Rydberg blockade on a 10-site fragment of the body-centred cubic lattice, at detuning Δ = −1

Among 10 atoms, the blockaded pairs are 1–3, 1–4, 2–3, 2–4, 3–5, 3–6, 3–7, 4–6, 4–7, 4–8, 5–9, 6–9, 6–10, 7–9, 7–10, 8–10. No such pair may be doubly excited. In units of half the Rabi frequency, H = −Σ σˣᵢ − Δk on the allowed configurations, where k counts excited atoms and Δ = −1. Bound the lowest energy E₀.

Bounds, including those on Hψ/ψ, ⟨k⟩ and the cliques' levels, are rounded outwards (lower ones down, upper ones up). Widths come from the printed bounds.

Keeping the blockade only inside the cliques {1,4}, {2}, {3,5}, {6,10}, {7,9}, {8} enlarges the space, which can only lower the energy. Each clique is then a superatom whose drive grows as √size, with lowest level −(−1 + √(1 + 4×2))/2 = −1 and −(−1 + √(1 + 4×1))/2 > −0.619, so E₀ ≥ −4×1 − 2×0.619 = −5.238.

Off-diagonal elements are ≤ 0, so E₀ ≥ min Hψ/ψ for any ψ > 0 (Barta). The N(k) configurations with k excitations leave at most F(k) atoms free to be excited. Take ψ = 0.53ᵏ. Then Hψ/ψ (last column) is lowest for an excited set that leaves the most free:
k | N | such a set | its free atoms | F | −k/0.53 + k − 0.53F ≥
0 | 1 | {} | {1…10} | 10 | −5.3
1 | 10 | {1} | {2,5…10} | 7 | −4.6
2 | 29 | {1,2} | {5…10} | 6 | −4.96
3 | 34 | {1,2,5} | {6,7,8,10} | 4 | −4.79
4 | 19 | {1,2,5,6} | {7,8} | 2 | −4.61
5 | 6 | {1,2,5,6,7} | {8} | 1 | −4.97
6 | 1 | {1,2,5,6,7,8} | {} | 0 | −5.33
So this ψ gives E₀ ≥ −5.33. From above, ψ = 0.45ᵏ weights the rows by N×0.2025ᵏ, mostly k = 0 (22.1%), k = 1 (44.7%), k = 2 (26.2%) and k = 3 (6.2%). The unrounded weights give ⟨k⟩ ≥ 1.189, so E₀ ≤ −(−1 + 2/0.45)⟨k⟩ ≤ −4.09.

Now let ψ be any function of k. Barta gives E₀ ≥ −4.84 if every ratio r(k) = ψ(k+1)/ψ(k) has F(k)r(k) ≤ 4.84 + k − k/r(k−1). Rounding each down:
  r(0) = 4.84/10 → 0.484
  r(1) = (4.84 + 1 − 1/0.484)/7 → 0.539
  r(2) = (4.84 + 2 − 2/0.539)/6 → 0.521
  r(3) = (4.84 + 3 − 3/0.521)/4 → 0.52
  r(4) = (4.84 + 4 − 4/0.52)/2 → 0.573
  r(5) = (4.84 + 5 − 5/0.573)/1 → 1.113
and finally 4.84 + 6 − 6/1.113 ≈ 5.4 ≥ 0. This is a tridiagonal eigenproblem with squared off-diagonals (k+1)F(k) = 10, 14, 18, 16, 10, 6. Rayleigh's upper bound replaces F(k) by its mean (k+1)N(k+1)/N(k), giving 10, 2²×29/10 ≈ 11.6, 3²×34/29 ≈ 10.6, 4²×19/34 ≈ 8.94, 5²×6/19 ≈ 7.89, 6²×1/6 ≈ 6.00.

Or each excited atom brings its own factor:
atoms | neighbours | factor | true occupation ≈
1, 2 | 1: {3,4} | 0.54 | 0.22
5, 8 | 5: {3,9} | 0.54 | 0.19
9, 10 | 9: {5,6,7} | 0.44 | 0.08
6, 7 | 6: {3,4,9,10} | 0.54 | 0.14
3, 4 | 3: {1,2,5,6,7} | 0.44 | 0.04
Of the 100 configurations, none is worse than the first of these three:
  {1,2,5,6,7,8} excited, none free: 6 − 6/0.54 ≥ −5.112
  {3,4,9,10} excited, none free: 4 − 4/0.44 ≥ −5.091
  none excited, all free: −6×0.54 − 4×0.44 ≥ −5.000
So E₀ ≥ −5.112, against −5.33 with one factor.

Barta's and Rayleigh's bounds, each optimized separately, with parameters counted after symmetry and widths relative to the 4.2043 that driving provably gains:
  ψ(k), from the two tridiagonal eigenvalues (6 parameters): [−4.8350, −4.1156], 17%
  a factor per excited atom (5 parameters): [−5.0339, −4.1885], 20%
  × a function of k (10 parameters): [−4.5209, −4.1950], 7.8%
  × a factor per free atom (15 parameters): [−4.2497, −4.2038], 1.1%
  × second-neighbour pair factors (22 parameters): [−4.2278, −4.2041], 0.56%
  eigenvector (all 100 configurations): [−4.2044, −4.2043]

Eigenvectors also give E₀ ≥ −3.8941 at Δ = −1.25 and −4.5664 at −0.75. By concavity in Δ, the ground state's ⟨k⟩ lies between 4(4.2043 − 3.8941) = 1.2408 and 4(4.5664 − 4.2043) = 1.4484.